Order of two Bloch levels at Γ in a tetragonal lattice with space group P4₂2₁2

A particle in the infinite continuum has H = −∇² + V, with

V = −0.3 C₁ + 0.6 C₂ + 0.3 C₃
C₁ = cos x cos z + cos y cos z
C₂ = sin x sin y cos z
C₃ = sin 2x sin y sin z − sin x sin 2y sin z

The coordinates are the phases bᵢ·r of the cell's reciprocal basis, so ∇² = ∂x² + ∂y² + 1.5∂z², with energies in units of ħ²b₁²/2m. Reciprocal vectors G = (h, j, l) have integer entries, and |G|² = h² + j² + 1.5l².

At Bloch vector k = (0, 0, 0), sector A is even under (x, y, z) → (y + π, −x + π, z + π), and odd under (−y, −x, −z). Sector B is even under (x + π, −y + π, −z + π), and odd under (−x, −y, z). Bound their lowest levels, E_A and E_B, and Δ = E_B − E_A.

Bounds are rounded outwards (lower ones down, upper ones up), and each term in a sum's upper bound is rounded up. Percentages and bounds on Δ come from the printed numbers.

Term by term V ≥ −(0.3×2 + 0.6×1 + 0.3×2) = −1.8, and subdividing the cell proves V ≥ v = −0.751.

Sector A has symmetrized waves of kinetic energy 1, 2.5, 3.5, …, of which six are needed.

function | kinetic energy t | mean square
f₁ = cos x − cos y | 1 | 1
f₂ = sin x sin y sin z | 3.5 | 1/8
f₃ = cos 2x cos z − cos 2y cos z | 5.5 | 1/2
f₄ = sin 2x sin y cos z − sin x sin 2y cos z | 6.5 | 1/4
f₅ = sin 2x sin 2y sin z | 9.5 | 1/8
f₆ = sin 3x sin y sin z + sin x sin 3y sin z | 11.5 | 1/4

C₁f₁ = (1/2) f₃
C₂f₁ = (1/2) f₄
C₃f₁ = f₂ − f₅ + (1/2) f₆
Vf₁ = 0.3 f₂ − 0.15 f₃ + 0.3 f₄ − 0.3 f₅ + 0.15 f₆

So f₁ has energy θ = 1, and squared couplings (after normalization) w₂ = 0.3²/8 = 0.01125, w₃ = 0.15²/2 = 0.01125, w₄ = 0.3²/4 = 0.0225, w₅ = 0.3²/8 = 0.01125 and w₆ = 0.15²/4 = 0.005625. W = V − v is nonnegative with mean 0.751 in f₁, so Cauchy–Schwarz gives W ≥ |Wf₁⟩⟨Wf₁|/⟨f₁, Wf₁⟩ (Aronszajn). This rank-one term lifts the lowest level of −∇² + v from 0.249 to at least E, for any E between that and the next level, 1.749, at which Σ w/(t + v − E) ≤ 0.751²/(E − 0.249) − 0.751. At E = 0.984 the left side is 0.01125/1.765 + 0.01125/3.765 + 0.0225/4.765 + 0.01125/7.765 + 0.005625/9.765 ≤ 0.0064 + 0.0030 + 0.0048 + 0.0015 + 0.0006 = 0.0163 and the right is at least 0.0163, so E_A ≥ 0.984. V averages 0 in f₂, so f₁ + u f₂ has energy (1 + 0.075 u + 0.4375 u²)/(1 + 0.125 u²), and u = −0.12 gives E_A ≤ 0.996.

Sector B starts at t = 1, 2, 2.5, …, of which nine are needed.

function | t | mean square
g₁ = sin y | 1 | 1/2
g₂ = sin x cos z | 2.5 | 1/4
g₃ = sin x cos y sin z | 3.5 | 1/8
g₄ = cos x sin y cos z | 3.5 | 1/8
g₅ = sin 2x sin z | 5.5 | 1/4
g₆ = sin 2y cos z | 5.5 | 1/4
g₇ = sin x cos 2y cos z | 6.5 | 1/8
g₈ = sin 2x cos 2y sin z | 9.5 | 1/8
g₉ = sin x cos 3y sin z | 11.5 | 1/8

C₁g₁ = g₄ + (1/2) g₆
C₂g₁ = (1/2) g₂ − (1/2) g₇
C₃g₁ = −(1/2) g₃ + (1/2) g₅ − (1/2) g₈ + (1/2) g₉
Vg₁ = 0.3 g₂ − 0.15 g₃ − 0.3 g₄ + 0.15 g₅ − 0.15 g₆ − 0.3 g₇ − 0.15 g₈ + 0.15 g₉

Here θ = 1, and w₂ = 0.3²/2 = 0.045, w₃ = 0.15²/4 = 0.005625, w₄ = 0.3²/4 = 0.0225, w₅ = 0.15²/2 = 0.01125, w₆ = 0.15²/2 = 0.01125, w₇ = 0.3²/4 = 0.0225, w₈ = 0.15²/4 = 0.005625 and w₉ = 0.15²/4 = 0.005625. Now W has mean 0.751, and E = 0.925 lies between 0.249 and 1.249. The sum is 0.045/0.824 + 0.028125/1.824 + 0.0225/3.824 + 0.0225/4.824 + 0.005625/7.824 + 0.005625/9.824 ≤ 0.0547 + 0.0155 + 0.0059 + 0.0047 + 0.0008 + 0.0006 = 0.0822, against 0.751²/0.676 − 0.751 ≥ 0.0833, so E_B ≥ 0.925. V averages 0 in g₂, so g₁ + u g₂ has energy (1 + 0.3 u + 1.25 u²)/(1 + 0.5 u²), and u = −0.2 gives E_B ≤ 0.971.

So far −0.071 ≤ Δ ≤ −0.013, which already puts B lower. Now let P project on a sector's n functions of least kinetic energy, listed above or not. Ritz's upper bound ignores the rest. Schur's lower bound keeps the couplings to them, but lowers V to −0.751 among them. Aronszajn's lowers W = V + 0.751 ≥ 0 to WP(PWP)⁻¹PW, and also bounds the second level, which Temple's inequality needs.

sector | n | Ritz (upper) | Schur | Aronszajn | Temple | (upper − best lower)/splitting | time
A | 1 | 1.000 | 0.983 | 0.984 | 0.917 | 42% | 4 ms
A | 3 | 0.9956 | 0.9857 | 0.9858 | 0.9614 | 26% | 4 ms
A | 8 | 0.9890 | 0.9868 | 0.9868 | 0.9774 | 5.7% | 6 ms
A | 19 | 0.9870318 | 0.9870241 | 0.9870242 | 0.9869611 | 0.020% | 6 ms
A | 42 | 0.98702544 | 0.98702452 | 0.98702452 | 0.98701191 | 0.0024% | 11 ms
A | 94 | 0.98702456 | 0.98702455 | 0.98702455 | 0.98702454 | 2.6×10⁻⁵% | 25 ms
B | 1 | 1.000 | 0.918 | 0.926 | 0.480 | 193% | 4 ms
B | 4 | 0.971 | 0.942 | 0.943 | 0.882 | 73% | 4 ms
B | 9 | 0.960 | 0.947 | 0.947 | 0.900 | 34% | 4 ms
B | 20 | 0.9501 | 0.9486 | 0.9486 | 0.9378 | 3.9% | 6 ms
B | 47 | 0.948768 | 0.948752 | 0.948752 | 0.948532 | 0.042% | 11 ms
B | 104 | 0.94875309 | 0.94875295 | 0.94875295 | 0.94874962 | 0.00037% | 31 ms

Hence −0.03827161 ≤ Δ ≤ −0.03827146, and B is lower. Among all the levels at this k (uncertified), E_A is band 5 and E_B is shared by bands 3 and 4.

First-order perturbation theory gives Δ = 0, missing the splitting. Second order gives 1 − 0.01125/2.5 − 0.01125/4.5 − 0.0225/5.5 − 0.01125/8.5 − 0.005625/10.5 ≈ 0.987050 for A, which is provably too high, by about 0.066% of |Δ|. For B it gives 1 − 0.045/1.5 − 0.028125/2.5 − 0.0225/4.5 − 0.0225/5.5 − 0.005625/8.5 − 0.005625/10.5 ≈ 0.948462, which is provably too low, by about 0.76% of |Δ|.

Against E_B ≈ 0.94875, at n = 9 the Ritz value, 0.95906, is 0.01031 too high and the Schur bound, 0.94710, is 0.00165 too low. The omitted part of the state has mean kinetic energy 6.2 and mean potential −0.04 (uncertified), where the bound assumes −0.751. Giving every omitted function the least of their kinetic energies, 5.5, makes the Schur bound 0.94410, which multiplies its error by 2.8. Using the floor −1.8 instead makes the Schur bound 0.94337, which multiplies its error by 3.3.